⁴³Sc in the f7/2–p3/2–p1/2–f5/2 shell model with a Gaussian force, spin 5/2

⁴³Sc is modelled as one proton and two neutrons outside an inert ⁴⁰Ca core, in the finite basis of the orbits 0f7/2, 1p3/2, 1p1/2 and 0f5/2 at ε = 0, 2.1, 4 and 6.5 MeV. They interact only through the force v exp(−r₁₂²/(0.6 b)²), for oscillator orbitals of length b, with v = −72, −48, 24 and 120 MeV in triplet-even, singlet-even, triplet-odd and singlet-odd states. Bound E, the lowest of the 89 levels with spin I = 5/2.

Bounds are rounded outwards (lower ones down, upper ones up). Gaps come from the printed numbers, and each set of other percentages is rounded to sum to 100%, counting any unlisted rest.

Some diagonal elements of the interaction V, in MeV:
f7/2–f7/2, J = 0…7: −1.25, −0.13, −0.25, −0.30, −0.12, −0.52, −0.06, −1.36
f7/2–p3/2, J = 2…5: 0.03, −0.53, 0.03, −1.27 (T = 0) and −0.49, 0.07, −0.15, 0.13 (T = 1)
p3/2–p3/2, J = 0…3: −0.98, −0.49, −0.16, −1.24
Between J = 0 pairs in f7/2, p3/2, p1/2, f5/2, V ≈ [−1.25, −0.50, −0.39, −1.40; −0.50, −0.98, −0.81, −0.47; −0.39, −0.81, −0.41, −0.29; −1.40, −0.47, −0.29, −0.84].

Average over all determinants of protons (f7/2)¹, neutrons (f7/2)². Pair counts times means of the unrounded V, isospin 0 then 1, are (9/8)·(−0.795) + 1.875·(−0.154) for f7/2–f7/2. With Σε = 0, this centroid, taken without regard to spin, is −1.18.

H is the sum over 3 pairs of V + (ε₁ + ε₂)/2, whose lowest eigenvalues, with their (J, T), are at least −2.165 (1, 0), −1.716 (0, 1), −1.360 (7, 0) and −1.056 (3, 0). So E ≥ 3·(−2.165) ≥ −6.50.

Minimizing ⟨H⟩ over two-body density matrices that obey necessary conditions gives a lower bound. Coupled to good angular momentum, the matrix has 195 entries, with ⟨I²⟩ = 35/4 (which fixes the spin only on average) and ⟨T²⟩ ≥ 3/4. D, Q and G require ⟨O†O⟩ ≥ 0 for O = aa, a†a† and a†a, and T1 and T2 require ⟨O†O + OO†⟩ ≥ 0 for a†a†a† and a†a†a, in blocks labelled by the rank and isospin of O. Where a row's optimum clearly violates a block not yet imposed, one is named.
conditions | blocks, largest size | E ≥ | gap | violated eigenvalue | time
D | 14, 8 | −5.10 | 71% | G(5, 0): −0.025 | 80 ms
DQ | 28, 8 | −5.10 | 71% | G(5, 0): −0.025 | 0.2 s
DG | 30, 13 | −4.37 | 54% | T2(7/2, 1/2): −0.0096 | 0.3 s
DQG | 44, 13 | −4.37 | 54% | T2(7/2, 1/2): −0.0096 | 0.4 s
+T1 | 63, 61 | −4.37 | 54% | T2(7/2, 1/2): −0.0096 | 3 s
+T2 | 84, 183 | −4.19 | 50% | – | 49 s
From above, diagonalization (356 states, 50 ms) gives −1.96. So −4.19 ≤ E ≤ −1.96 MeV, with the lower bound from the +T2 row, whose own certificate isn't printed. Gaps to that upper bound are shares of 4.45 MeV, the depth of V's lowest eigenvalue.

In the trial state, the DQG certificate's squares make up its gap of 2.41 MeV (D 51%, G 49%). Of its 16 G blocks, these matter most. Listed, from unrounded values, are the lowest eigenvalue at the DQ optimum, the MeV lost if the block is dropped, its squares' value in the trial state, and the main transitions in its leading square.
block | eigenvalue | loss | value | transitions
(1, 0) | −0.02 | 0.021 | 0.37 | 66% f5/2→f5/2, 26% f5/2→f7/2
(5, 0) | −0.02 | 0.021 | 0.29 | 62% f5/2→f7/2, 18% f7/2→f7/2, 16% f5/2→f5/2
(3, 0) | −0.02 | 0.018 | 0.38 | 33% f5/2→f5/2, 29% f5/2→f7/2, 17% f7/2→f7/2
(2, 0) | −0.02 | 0.0060 | 0.13 | 29% f5/2→p1/2, 23% p1/2→f5/2, 22% p3/2→f7/2

The orbits' occupations (uncertified), and the number of pairs in the fullest J = 0 isotriplet:
optimum | f7/2 | p3/2 | p1/2 | f5/2 | pairs
DQ | 2.59 | 0.18 | 0.06 | 0.17 | 1.50
DQG | 2.71 | 0.16 | 0.04 | 0.09 | 1.45
+T1 | 2.71 | 0.16 | 0.04 | 0.09 | 1.45
+T2 | 2.74 | 0.13 | 0.03 | 0.10 | 1.31
diagonalization | 2.60 | 0.14 | 0.05 | 0.22 | 0.07

The lowest level of each of these spins, with the same H, has these two lower bounds and upper bound:
I | DQG | +T2 | E ≤
1/2 | −4.17 | −4.01 | −1.67
3/2 | −4.30 | −4.11 | −2.23
5/2 | −4.37 | −4.19 | −1.96
7/2 | −4.42 | −4.19 | −3.48
9/2 | −4.42 | −4.07 | −2.02
11/2 | −4.26 | −3.87 | −2.19
13/2 | −3.93 | −3.62 | −1.78
These figures can't order I = 1/2, 3/2, 5/2, 9/2, 11/2 or 13/2 against I = 7/2. A mixture of the I = 3/2 and 7/2 trial states has the same ⟨I²⟩ as I = 5/2 and an energy of at most −2.75, so no further positivity condition could lift that spin's bound above that energy.